The 1sσ level of Be³⁺ beside an antiproton at R = 2.5 bohr

An electron in ℝ³ has H = −½Δ − 4/r_A + 1/r_B in atomic units, with A and B fixed 2.5 apart. In ξ = (r_A+r_B)/2.5 and η = (r_B−r_A)/2.5, 1sσ has axial angular momentum m = 0, no node in ξ and no node in η. We enclose the 1sσ eigenvalue E.

Bounds are rounded outwards (lower ones down, upper ones up). Gaps and percentages come from the printed numbers, unless stated otherwise.

At R = 0 the level is the 1s state of charge 3, at −9/2. At large R, 1sσ becomes A's n = 1 parabolic state with n₁ = 0, n₂ = 0, at −8. The multipole series −8 + 1/R estimates −7.60000, without proof.

With E = −(8/25)p², 2r_Ar_B(H−E) splits into
X = −∂(ξ²−1)∂ + p²(ξ²−1) − 7.5ξ on ξ > 1 and Y = −∂(1−η²)∂ + p²(1−η²) − 12.5η on |η| < 1.
Let α be X's lowest eigenvalue, and β Y's lowest. Both grow with p, and they cancel at the p of 1sσ. So any p and λ with α ≥ λ ≥ −β prove E ≥ −(8/25)p², and the reverse inequalities prove the reverse.

For a lower bound take p = 4.9 and λ = 2.5, and put ν = 7.5/2p = 75/98 and x = 9.8(ξ−1). Expand in Laguerre functions, f = e^(−x/2) Σ cₖLₖ(x). X is the diagonal 19.6(k+1/2) − ν(ν−1) − 7.5, plus D†D with D = x d/dx + x/2 + 23/98. D†D is a sum of squares that link neighbouring k. Dropping the squares that reach k ≥ 2 can only lower X − 2.5. It leaves a diagonal tail ≥ 39.1 and this form, exact in the proof and rounded here:
−0.02039c₀² + 19.58c₁² + (−0.2347c₀ + c₁)².
Gaussian elimination, here and below on the exact form, gives the pivots 0.0347 (c₀), 19.0 (c₁). Each negative one counts an eigenvalue under λ, and with no negative pivot, α ≥ 2.5.

On series Σ (2l+1)uₗPₗ(η) of Legendre polynomials, Y + 2.5 has the form Σ [(2l+1)(l²+l−10)uₗ² + 12.5(l+1)(uₗ−uₗ₊₁)² + 24.01(l+1)(l+2)(uₗ−uₗ₊₂)²/(2l+3)]. Dropping the squares that reach l ≥ 8 leaves a tail ≥ 62 and this symmetric 8×8 band matrix:
l | diagonal | to l+1 | to l+2 | pivot
0 | 18.51 | −12.5 | −16.01 | 18.5
1 | 42.31 | −25 | −28.81 | 33.9
2 | 99.67 | −37.5 | −41.16 | 48.0
3 | 183.7 | −50 | −53.36 | 62.8
4 | 309.1 | −62.5 | −65.48 | 87.1
5 | 488.4 | −75 | −77.57 | 169
6 | 644.0 | −87.5 | – | 378
7 | 855.1 | – | – | 738
With no negative pivot, β ≥ −2.5 and E ≥ −(8/25)(4.9)² ≥ −7.69.

For an upper bound keep every square, but set the coefficients with k ≥ 2 or l ≥ 8 to zero, which can only raise α and β. At p = 4.85, λ = 2.5 and ν = 75/97, X − 2.5 gives
−0.1246c₀² + 19.28c₁² + (−0.2268c₀ + c₁)² + (−1.227c₁)²,
which is about −0.073 at (c₀, c₁) = (1, 0), so α < 2.5. Y + 2.5 gives Σ [(2l+1)(l²+l−10)uₗ² + 12.5(l+1)(uₗ−uₗ₊₁)² + 23.5225(l+1)(l+2)(uₗ−uₗ₊₂)²/(2l+3)], which is about −457 at (u₀, u₁, u₂, u₃, u₄, u₅, u₆, u₇) = (100, 80, 52, 28, 13, 5, 2, 1). So β < −2.5 and E < −7.52.

Keeping N Laguerre and L Legendre terms, and tuning p, gives these bounds on E. The spreads are the distances between the two bounds on α, and on β, at the true p.
N | L | α spread | β spread | lower | upper | gap/(−E) | time
0 | 0 | – | – | −31.3 | none | – | 5 ms
2 | 2 | 0.0002 | 17 | −25.9 | −4.0 | 288% | 7 ms
2 | 4 | 0.0002 | 5 | −13.3 | −6.9 | 84% | 7 ms
2 | 6 | 0.0002 | 0.4 | −7.89 | −7.56 | 4.3% | 7 ms
2 | 8 | 0.0002 | 0.007 | −7.6059 | −7.5997 | 0.082% | 6 ms
2 | 10 | 0.0002 | 6×10⁻⁵ | −7.60041 | −7.60021 | 0.0026% | 6 ms
3 | 12 | 2×10⁻⁶ | 2×10⁻⁷ | −7.6002331 | −7.6002316 | 2.0×10⁻⁵% | 7 ms
4 | 14 | 3×10⁻⁸ | 4×10⁻¹⁰ | −7.600231769 | −7.600231746 | 3.0×10⁻⁷% | 7 ms
The first row, with no squares, solves 2p + 3.75/p − 14.0625/p² = 20. With long cuts but one whole group of squares omitted, the bound is −18.1 without p²(1−η²) (138% too low), −8.65 without 12.5(1−η) (14% too low) and −7.642 without D†D (0.55% too low). The estimate −7.60000 was 0.0030% too high.

Uncertified, the eigenfunctions of X and Y for 1sσ have ⟨ξ⟩ = 1.100, ⟨ξ²⟩ = 1.221, ⟨η⟩ = 0.901 and ⟨η²⟩ = 0.821. So ⟨1/r_A⟩ = (4/5)(1.100 + 0.901)/(1.221 − 0.821) = 4.00, ⟨1/r_B⟩ = (4/5)(1.100 − 0.901)/(1.221 − 0.821) = 0.398. Their unrounded values give ⟨−½Δ⟩ = 8.00 and, by the virial theorem, dE/dR = −0.16.

Changing the number of ξ nodes from 0, cuts that reach a gap of 0.01% before rounding give:
level | ξ, η nodes | p | N | L | E
1sσ | 0, 0 | 4.9 | 2 | 9 | [−7.6010, −7.6001]
2sσ | 1, 0 | 2.3 | 4 | 8 | [−1.7007, −1.7005]
3sσ | 2, 0 | 1.5 | 6 | 7 | [−0.68684, −0.68679]
4sσ | 3, 0 | 1.1 | 8 | 7 | [−0.36150, −0.36147]
5sσ | 4, 0 | 0.83 | 10 | 6 | [−0.22105, −0.22102]
Written as −9/(2(n−δ)²), their midpoints have the quantum defects δ ≈ 0.231, 0.373, 0.440, 0.472 and 0.488.